Pairing of 15 active electrons in Hückel levels of a truncated icosahedron: quasi-spin bounds

Above a frozen core, the model keeps six levels (g_u, g_g+h_g, h_u, t_1u, t_1g, h_g) at ε = 0, 0.56, 0.94, 1.7, 1.94, 2.86 (in model units), with room for 4, 9, 5, 3, 3, 5 time-reversed pairs. Of the 15 electrons, one in t_1g stays unpaired (seniority 1), and its fixed energy 1.94 is left out. With p_j pairs in level j, and S₊ = Σ S_j₊ creating a pair in any state,
H = 1.12 p₂ + 1.88 p₃ + 3.4 p₄ + 3.88 p₅ + 5.72 p₆ − G S₊S₋, G = 0.15.
Bound the lowest energy E in this sector.

Bounds are rounded outwards (lower ones down, upper ones up), and the terms that go into them to the safe side. Gaps come from the printed numbers, unless stated otherwise.

Blocking leaves Ω = 4, 9, 5, 3, 2, 5 places for 7 pairs. The levels are quasi-spins 2, 9/2, 5/2, 3/2, 1, 5/2, with S_j₊S_j₋ = p_j(Ω_j − p_j + 1). The Fermi sea p = (4, 3, 0, 0, 0, 0) gives E ≤ 3.36 − 0.15·(4·1 + 3·7) = −0.39. The total quasi-spin is ≤ 14, so its Casimir gives S₊S₋ ≤ 7·22 = 154 and E ≥ 3.36 − 0.15·154 = −19.74. The state φ that attains 154 fills each level to 1/4, and has energy (1/4)·66.04 − 23.1 ≤ −6.59.

Schur complement. The state φ draws 7 of 28 places without replacement, so its energy variance is (7·21/27)·[257.3424/28 − (66.04/28)²] ≤ 19.753. Orthogonal to φ the quasi-spin is ≤ 13, so S₊S₋ ≤ 6·21 and H ≥ 3.36 − 0.15·126 = −15.54. The lower root of (−6.59 − E)(−15.54 − E) = 19.753 gives E ≥ −17.38.

Pair vibrations (RPA). Close the lowest level, with four pairs and energy 0. Let b = S_j₋/√Ω_j above and S_j₊/√Ω_j below. Then b†b is at most the number of excitations and [b, b†] ≤ 1, so Bogoliubov's sum of squares for true bosons, if stable, still bounds H from below. Give the bosons the coupling 0.033, and bound the other 0.117 of G by the Casimir. The modes solve
4/z + 9/(1.12 − z) + 5/(1.88 − z) + 3/(3.4 − z) + 2/(3.88 − z) + 5/(5.72 − z) = 1/0.033.
At z = 0.59 the left side is at most 6.780 + 16.982 + 3.876 + 1.068 + 0.608 + 0.975 < 1/0.033, so this chemical potential is stable, and the root below that is ≤ 0.288. Its shift from the closed level gives the zero-point energy, and the three extra pairs count at the chemical potential, so E ≥ 0 + 3·0.59 − (0.288 − 0) − 0.117·154 ≥ −16.54.

Two-level pieces. Write H as a sum of five pieces, each with one step of the spectrum and a share of G, so that E is at least the sum of their minima. With q pairs above level k, a piece is tridiagonal in q, for two quasi-spins that Perron–Frobenius makes maximal.
k | piece | quasi-spins | q | lowest ≥
1 | 1.12 q − 0.042 S₊S₋ | 2, 12 | 3 to 7 | −0.677
2 | 0.76 q − 0.0315 S₊S₋ | 13/2, 15/2 | 0 to 7 | −2.869
3 | 1.52 q − 0.0495 S₊S₋ | 9, 5 | 0 to 7 | −5.452
4 | 0.48 q − 0.009 S₊S₋ | 21/2, 7/2 | 0 to 7 | −1.059
5 | 1.84 q − 0.018 S₊S₋ | 23/2, 5/2 | 0 to 5 | −2.240
Piece 1 has diagonal (0.42, 0.7, 1.148, 1.764, 2.548) and off-diagonal −0.042·(√336, √600, √684, √504). Shifted by 0.677, its pivots are 1.10, 0.837, 0.560, 0.287, 0.12 > 0.
Piece 2 has diagonal (−1.5435, −1.2245, −0.7795, −0.2085, 0.4885, 1.3115, 2.2605, 3.3355) and off-diagonal −0.0315·(√735, √1344, √1755, √1920, √1815, √1440, √819). Shifted by 2.869, its pivots are 1.33, 1.09, 0.871, 0.661, 0.474, 0.384, 1.41, 5.6 > 0.
Piece 5 has diagonal (−2.142, −0.194, 1.826, 3.918, 6.082, 8.318) and off-diagonal −0.018·(√595, √864, √855, √640, √315). Shifted by 2.240, its pivots are 0.0980, 0.0789, 0.516, 5.62, 8.29, 11 > 0.
Summing all five, E ≥ −12.30.

Barta. No off-diagonal element of H is positive, so E is at least the least local energy Hψ/ψ of any ψ > 0. With the amplitude Π x_j^p_j on each placement of the 7 pairs, Hψ/ψ = Σ 2ε_j p_j − G[7 + (Σ p_j/x_j)(Σ (Ω_j − p_j) x_j)]. For x = 1, 0.704, 0.579, 0.428, 0.398, 0.308, the five lowest of the 578 fillings p and the highest are
(0, 2, 5, 0, 0, 0): 11.64 − 0.15·(7 + 11.477·12.548) ≥ −11.02
(0, 0, 5, 2, 0, 0): 16.2 − 0.15·(7 + 13.309·13.1) ≥ −11.01
(4, 3, 0, 0, 0, 0): 3.36 − 0.15·(7 + 8.262·10.739) ≥ −11.00
(0, 0, 4, 3, 0, 0): 17.72 − 0.15·(7 + 13.918·13.251) ≥ −11.00
(0, 7, 0, 0, 0, 0): 7.84 − 0.15·(7 + 9.944·11.923) ≥ −11.00
(3, 0, 0, 0, 0, 4): 22.88 − 0.15·(7 + 15.988·12.619) ≥ −8.44
So E ≥ −11.02.

The projected BCS state (S₁₊ + 0.72 S₂₊ + 0.59 S₃₊ + 0.42 S₄₊ + 0.38 S₅₊ + 0.28 S₆₊)⁷|blocked⟩/7! has a squared norm of about 1687, the t⁷ coefficient of (1 + t)⁴ (1 + 0.5184 t)⁹ (1 + 0.3481 t)⁵ (1 + 0.1764 t)³ (1 + 0.1444 t)² (1 + 0.0784 t)⁵. It has ⟨p⟩ ≈ 1.95, 2.90, 1.20, 0.405, 0.225, 0.320 and, from unrounded values, Σ 2ε_j⟨p_j⟩ ≤ 9.5784 and ⟨S₊S₋⟩ ≥ 133.51615, so E ≤ 9.5784 − 0.15·133.51615 ≤ −10.4490. Barta's least and greatest local energies Hψ/ψ for a converged ψ > 0 (578 components, 30 ms) give −10.4511 ≤ E ≤ −10.4510, with ⟨p⟩ ≈ 1.95, 2.91, 1.19, 0.401, 0.227, 0.326. That upper bound is a gain of 10.061 on the sea, of which this projected state misses 0.020%.

The column G = 0.15 gives the gap from each lower bound above to −10.4510, as a share of that gain. The other two use their own gains, and retuned, unrounded bounds.
method | G = 0.0375 | G = 0.15 | G = 0.6 | time
Casimir | 694% | 92% | 18% | <1 ms
Schur | 761% | 69% | 2.8% | <1 ms
bosons | 168% | 61% | 13% | 0.2 s
two-level pieces | 207% | 18% | 1.0% | 80 ms
Barta | 72% | 5.7% | 0.37% | 30 ms